The magnetization curve of a spin-(½, ½, ½, 1) Heisenberg branched chain with four sites and two pendant spins per cell

Each cell n ∈ ℤ has spins aₙ, bₙ, cₙ and dₙ of lengths ½, ½, ½ and 1 (ħ = 1), and

H = H₀ − h Sᶻ_total, with H₀ = Σₙ [aₙ·bₙ + bₙ·cₙ + bₙ·dₙ + dₙ·bₙ₊₁].

Bound M, the ground state's Sᶻ per cell, for h ≥ 0.

Bounds on energies, M and h are rounded outwards (lower ones down, upper ones up). Widths come from the printed bounds.

Let e(h) be the ground-state energy per cell. At h = 2.4, the translates of

K = a₂·b₂ + 0.25 b₁·c₁ + 0.75 b₂·c₂ + 0.75 b₁·d₁ + 0.25 b₂·d₂ + d₁·b₂ − 2.4 aᶻ₂ − bᶻ₁ − 1.4 bᶻ₂ − 0.5 cᶻ₁ − 1.9 cᶻ₂ − 2.25 dᶻ₁ − 0.15 dᶻ₂

add up to H. The lowest sectors of K begin at −5.079 for total Sᶻ = ½ (66 states), −5.361 for 3/2 (47), −5.599 for 5/2 (23) and −5.611 for 7/2 (7). So e(2.4) ≥ −5.611.

Below, L ≤ e comes in the same way from clusters of up to nine spins, with the best added operator that cancels between translates. These are separate certificates, which are not printed, and L(2.4) = −5.5734 improves on the bound from K. A matrix-product state with ⟨H₀⟩ ≤ ε and magnetization m (both rounded safely) gives e ≤ U = ε − hm, rounded up. Reversing all spins shows that M ≥ 0 for h > 0. A ground state at h is a trial state at h′, so (h′ − h)M ≤ U(h) − L(h′), and the best h′ on each side gives the last column. A cluster certificate proves M = 2.5 for h > 3.851.

h | ε | m | U | L | proved M
0 | −1.9711 | 1.5 | −1.9711 | −1.985 | within ±1.51
0.3 | −1.9711 | 1.5 | −2.4211 | −2.4281 | 1.453 to 1.502
0.6 | −1.9711 | 1.5 | −2.8711 | −2.8756 | 1.476 to 1.502
0.9 | −1.9711 | 1.5 | −3.3211 | −3.3244 | 1.488 to 1.502
1.2 | −1.9711 | 1.5 | −3.7711 | −3.7737 | 1.4925 to 1.5020
1.5 | −1.9711 | 1.5 | −4.2211 | −4.2233 | 1.4950 to 1.5026
1.8 | −1.9711 | 1.5 | −4.6711 | −4.6731 | 1.4963 to 1.5036
2.1 | −1.9711 | 1.5 | −5.1211 | −5.1231 | 1.4972 to 1.5054
2.4 | −1.9711 | 1.5 | −5.5711 | −5.5734 | 1.497 to 1.511
2.7 | −1.9711 | 1.5 | −6.0211 | −6.0243 | 1.498 to 1.525
3 | −1.9711 | 1.5 | −6.4711 | −6.4786 | 1.49 to 1.79
3.3 | −0.8672 | 1.8523 | −6.9797 | −7.008 | 1.67 to 2.04
3.6 | −0.0691 | 2.0834 | −7.5693 | −7.591 | 1.87 to 2.27
3.9 | 1.5 | 2.5 | −8.25 | −8.25 | 2.5

The trial energy −1.9711 − 1.5h exceeds L(0.3) by at most 0.007 and L(2.7) by at most 0.0032, so 1.5 − 0.007/(h − 0.3) ≤ M ≤ 1.5 + 0.0032/(2.7 − h) in between. For 0.75 ≤ h ≤ 2.25, this keeps M within 1.484 to 1.508, where 3/2 is 3/5 of saturation. The trial state at h = 0 has, averaged over n, ⟨aᶻₙ⟩ = 0.474, ⟨bᶻₙ⟩ = −0.363, ⟨cᶻₙ⟩ = 0.474, ⟨dᶻₙ⟩ = 0.915, ⟨aₙ·bₙ⟩ = −0.344, ⟨bₙ·cₙ⟩ = −0.344, ⟨bₙ·dₙ⟩ = −0.641 and ⟨dₙ·bₙ₊₁⟩ = −0.641.

At h = 1.5, the rows 0.6 and 2.4 give (−2.8756 + 4.2211)/0.9 ≤ M ≤ (−4.2211 + 5.5734)/0.9. That interval depends on the cluster (a run of sites in the order a₁, b₁, c₁, d₁, a₂, …) as follows. The row b₁…d₂ beats the −5.611 of K on the same cluster, because K has only simple weights and no other added operator.

best of up to three clusters of each length, by the sum of both L | L(0.6) | L(2.4) | M(1.5) | width, as a part of saturation | time
d₁…d₂ | −2.932 | −5.767 | 1.43 to 1.72 | 12% | 0.1 s
c₁…d₂ | −2.908 | −5.75 | 1.45 to 1.70 | 10% | 0.3 s
b₁…d₂ | −2.888 | −5.587 | 1.481 to 1.518 | 1.5% | 0.7 s
a₁…d₂ | −2.886 | −5.586 | 1.483 to 1.517 | 1.4% | 2 s
first table (up to 9 spins) | −2.8756 | −5.5734 | 1.4950 to 1.5026 | 0.30% | 11 s

The rounded table can't prove an exactly flat plateau, but it limits how wide one can be. A state of magnetization M has ⟨H₀⟩ ≥ L + hM for every row of the first table. To be a ground state it must lie at or below every trial energy, which is possible only between the fields listed here for chosen values of M.

M | ⟨H₀⟩ ≥ | lowest h | highest h
1/2 | −1.985 | 0 | (−1.9711 + 1.985)/(1.5 − 0.5) ≤ 0.02
3/2 | −1.9731 | 0 | (−0.8672 + 1.9731)/(1.8523 − 1.5) ≤ 3.14